CN¹²⁺ at a bond length of 0.4: a lower bound from the local energy, built term by term

An electron moves around two fixed nuclei on the z axis: A, of charge 7, at z = −0.2, and B, of charge 6, at z = 0.2. Its distances are a from A and b from B. E is the ground-state energy. In atomic units, without the constant Coulomb energy between A and B,
  H = −∇²/2 + V, with V = −7/a − 6/b.
A large variational calculation gives E ≈ −41.7327 (computed), and the continuum starts at 0. The task is to prove a lower bound without a basis set.

Use the prolate spheroidal coordinates λ = 5(a + b)/2 and μ = 5(a − b)/2, and let p = λ² − μ², so that λ ≥ 1, −1 ≤ μ ≤ 1 and V = 5μ/p − 65λ/p. The lowest state is unique and has no nodes, so it is a function of λ and μ. With Δ = ∇²,
  |∇λ|² = 25(λ² − 1)/p, |∇μ|² = 25(1 − μ²)/p, ∇λ·∇μ = 0, Δλ = 50λ/p, Δμ = −50μ/p.

The local energy of φ = exp(−S) is
  W = Hφ/φ = V + ΔS/2 − |∇S|²/2.
For any state ψ of this form, integration by parts gives ⟨ψ|H − W|ψ⟩ = ∫|∇ψ − ψ∇φ/φ|²/2 ≥ 0, so E ≥ inf W (Barta's inequality). Here S must be finite inside the region. It may have cusps, but no kink across a surface, which would add a delta function to W. W is concave in the coefficients of S, so optimizing them is a convex problem with one constraint for each configuration, and only a few constraints are active. Adding a multiple of f to S changes W at the rate Δf/2 − ∇S·∇f. It can raise the best bound by at most its coefficient times the sum of these rates, weighted by the active constraints' Lagrange multipliers. Limits are for ε → 0⁺. Where W diverges, the constraint is that its leading coefficient is not negative, and the rates are those of that coefficient. The rates use the printed coefficients. Multipliers and optimized values are only computed. The multipliers add up to 1, apart from those where W diverges, and negligible ones are left out. “Proved” means that W ≥ the bound, with its denominators cleared, was verified rigorously for all configurations by Bernstein subdivision. Proved bounds are rounded down, and the gaps and their percentages come from the bounds and E as printed.

Start with S = αλ + βμ, for which
  W = −25α²(λ² − 1)/(2p) − 25β²(1 − μ²)/(2p) + 5(5α − 13)λ/p + 5(1 − 5β)μ/p.
With β = 0.2 and α = 2.6, E ≥ −85 is proved, which leaves a gap of 43 to the computed E.
At the optimum, the active constraints are:
  (1) λ = 2, μ = 1 (on the axis, 0.20 from B): W = −25α²/2 + 50α/3 − 25β/3 − 125/3, multiplier 1
  (2) λ = 1, μ = ε − 1 (at A): εW → 25α/2 + 25β/2 − 35, multiplier 2.3
  (3) λ = 1 + ε, μ = 1 (at B): εW → 25α/2 − 25β/2 − 30, multiplier 1.6
Constraint (1) lies on μ = 1, where
  W = −25α²/2 + 5(1 − 5β)/(λ² − 1) + 5(5α − 13)λ/(λ² − 1).

Each new term comes from a scan of simple ones, with constants sized from the variational wave function. Every candidate in turn is added, with all the coefficients roughly optimized, and one is picked by how much of the gap it closes, with a penalty for a long Δf. The other candidates shown are sampled afterwards, favouring those that gain, but leaving out any that beat it or nearly tie. Pairs of the candidates shown are tried too, though some may be skipped. A pair is kept only if it looks clearly better than those tried that include the term picked and have no tiny coefficient. The search also tries dropping a term that it added earlier, or changing any constant in it. These tries are reported only when they are adopted.

Round 1. About 25 candidates are tried for a term γf, including these:
  f = ln(0.5 + λ + μ), Δf = (50(λ − μ)/(0.5 + λ + μ) + 25(μ² − λ²)/(0.5 + λ + μ)²)/p.
  f = 1/(4 − μ), Δf = (50(1 − μ²)/(4 − μ)³ − 50μ/(4 − μ)²)/p.
  f = ln(3 − μ²), Δf = (50(3μ² − 1)/(3 − μ²) + 100(μ⁴ − μ²)/(3 − μ²)²)/p.
  f = ln(λ² + μ²), Δf = 50(2 + λ² + μ²)/(λ² + μ²)².
  f = 1/λ, Δf = −50/(λ³p).
  f = λμ², Δf = 50(λ − 2λμ²)/p.
With all the coefficients optimized again:
  f | rates at (1), (2), (3) | weighted sum | best γ | bound
  ln(0.5 + λ + μ) | −17, 50, 0 | 98 | no gain (meaning under about 1% of what is left to gain)
  1/(4 − μ) | −0.93, 0.5, −1.4 | −2.0 | −35 | −45
  ln(3 − μ²) | 8.3, 13, 13 | 59 | 1.2 | −46
  ln(λ² + μ²) | −45, 0, 0 | −45 | no gain
  1/λ | 15, −13, −13 | −36 | no gain
  λμ² | −82, −13, −13 | −130 | −0.69 | −54
Keep 1/(4 − μ), so that S = αλ + βμ + γ/(4 − μ).
With γ = −35, β = 2.52 and α = 1.7, E ≥ −45.3 is proved, which leaves a gap of 3.6.
At the optimum, the active constraints are:
  (1) λ = 1.34, μ = 0.65 (0.14 from B): multiplier 0.86
  (2) λ = 1.32, μ = −1 (on the axis, 0.064 from A): multiplier 0.14
Constraint (2) lies on μ = −1, where
  W = −25α²/2 + (25β + γ − 5)/(λ² − 1) + 5(5α − 13)λ/(λ² − 1).

Round 2. About 25 candidates are tried for a term δf, including these:
  f = μ⁵, Δf = 250(2μ³ − 3μ⁵)/p.
  f = ln(5 + λ² − μ²), Δf = (100(λ² − μ² − λ⁴ + μ⁴)/(5 + λ² − μ²)² − 50(2 − 3λ² − 3μ²)/(5 + λ² − μ²))/p.
  f = μ²/(5 + λ), Δf = (50(1 − 3μ²)/(5 + λ) − 50λμ²/(5 + λ)² + 50μ²(λ² − 1)/(5 + λ)³)/p.
  f = 1/(2 − μ), Δf = (50(1 − μ²)/(2 − μ)³ − 50μ/(2 − μ)²)/p.
  f = λμ².
  f = 1/(3 + μ), Δf = (50μ/(3 + μ)² + 50(1 − μ²)/(3 + μ)³)/p.
With all the coefficients optimized again:
  f | rates at (1), (2) | weighted sum | best δ | bound
  μ⁵ | 24, 170 | 44 | 0.045 | −44.2
  ln(5 + λ² − μ²) | 0.16, 14 | 2.1 | 0.38 | −44.5
  μ²/(5 + λ) | 0.55, −11 | −1.1 | −1.9 | −43.7
  1/(2 − μ) | 1.2, 3.7 | 1.6 | 1.7 | −43.0
  λμ² | 4.3, −87 | −8.5 | −0.16 | −44.4
  1/(3 + μ) | 0.63, −8.4 | −0.63 | −2.5 | −44.1
Keep 1/(2 − μ), so that S = αλ + βμ + γ/(4 − μ) + δ/(2 − μ).
With δ = 1.7, γ = −50, β = 3.068 and α = 1.66, E ≥ −43.01 is proved, which leaves a gap of 1.3.
At the optimum, the active constraints are:
  (1) λ = 1.35, μ = −0.73 (0.12 from A): multiplier 0.66
  (2) λ = 1.34, μ = 0.61 (0.15 from B): multiplier 0.31
  (3) λ = 1.34, μ = 1 (on the axis, 0.068 from B): multiplier 0.03

Round 3. About 25 candidates are tried for a term ηf, including these:
  f = μ²/λ, Δf = 50(1/λ − μ²/λ³ − 3μ²/λ)/p.
  f = 1/λ.
  f = μ⁶, Δf = 150(5μ⁴ − 7μ⁶)/p.
  f = μ⁵.
With all the coefficients optimized again:
  f | rates at (1), (2), (3) | weighted sum | best η | bound
  μ²/λ | 5.3, 4.6, −37 | 3.8 | 0.060 | −42.83
  1/λ | 6.6, 5.6, 10 | 6.4 | 0.080 | −42.55
  μ⁶ | 33, 20, −190 | 22 | 0.011 | −42.81
  μ⁵ | −29, 21, −160 | −17 | −0.018 | −42.75
Keep 1/λ, so that S = αλ + βμ + γ/(4 − μ) + δ/(2 − μ) + η/λ.
With η = 0.08, δ = 1.7, γ = −50, β = 3.066 and α = 1.702, E ≥ −42.57 is proved, which leaves a gap of 0.84.
At the optimum, the active constraints are:
  (1) λ = 1.52, μ = 0.61 (0.18 from B): multiplier 0.42
  (2) λ = 1.52, μ = −0.72 (0.16 from A): multiplier 0.38
  (3) λ = 1, μ = −0.72 (between A and B, 0.056 from A): multiplier 0.15
  (4) λ = 1.5, μ = 1 (on the axis, 0.10 from B): multiplier 0.05
Constraint (3) lies on λ = 1, where
  W = 5(5α − 5η − 13)/(1 − μ²) + 5(1 − 5β)μ/(1 − μ²) − 25δμ/((1 − μ²)(2 − μ)²) − 25γμ/((1 − μ²)(4 − μ)²) + 25δ/(2 − μ)³ + 25γ/(4 − μ)³ − 25(β + δ/(2 − μ)² + γ/(4 − μ)²)²/2.

Round 4. About 25 candidates are tried for a term ζf, including these:
  f = ln(2 + λ² − μ²), Δf = (100(λ² − μ² − λ⁴ + μ⁴)/(2 + λ² − μ²)² − 50(2 − 3λ² − 3μ²)/(2 + λ² − μ²))/p.
  f = μ⁵.
  f = ln(5 + λ² − μ²).
  f = λμ².
  f = μ⁶.
With all the coefficients optimized again:
  f | rates at (1), (2), (3), (4) | weighted sum | best ζ | bound
  ln(2 + λ² − μ²) | −8.4, −9.6, 34, −1.4 | −2.1 | −0.078 | −42.49
  μ⁵ | 15, −21, −78, −100 | −18 | −0.017 | −42.30
  ln(5 + λ² − μ²) | −3.43, −3.80, 16.4, 1.92 | −0.33 | −0.13 | −42.54
  λμ² | 0.61, −1.1, 36, −72 | 1.6 | no gain
  μ⁶ | 14, 24, 88, −120 | 22 | 0.011 | −42.36
Keep μ⁵, so that S = αλ + βμ + γ/(4 − μ) + δ/(2 − μ) + η/λ + ζμ⁵.
With ζ = −0.017, η = 0.08, δ = 2.15, γ = −54.7, β = 3.221 and α = 1.694, E ≥ −42.32 is proved, which leaves a gap of 0.59.

So far, S = 1.694λ + 3.221μ − 54.7/(4 − μ) + 2.15/(2 − μ) + 0.08/λ − 0.017μ⁵
gives E ≥ −42.32. The gap is 1.4% of the first one, and 1.4% of the binding energy. Optimized, all the terms give −42.30, and leaving out one that was added earlier would give:
  without 1/(4 − μ): −46.3
  without 1/(2 − μ): −43.7
  without 1/λ: −42.75

The search went further. Those steps are left out, as each gained little or was not proved, but they did lead to a better bound. The best one proved is E ≥ −42.18, which leaves a gap of 0.45, and comes from
  S = 1.69λ + 3.505μ − 60.6/(4 − μ) + 2.76/(2 − μ) + 0.08/λ − 0.023μ⁵ + 0.02 ln(1.2 − μ²) + 0.2/(2 + μ).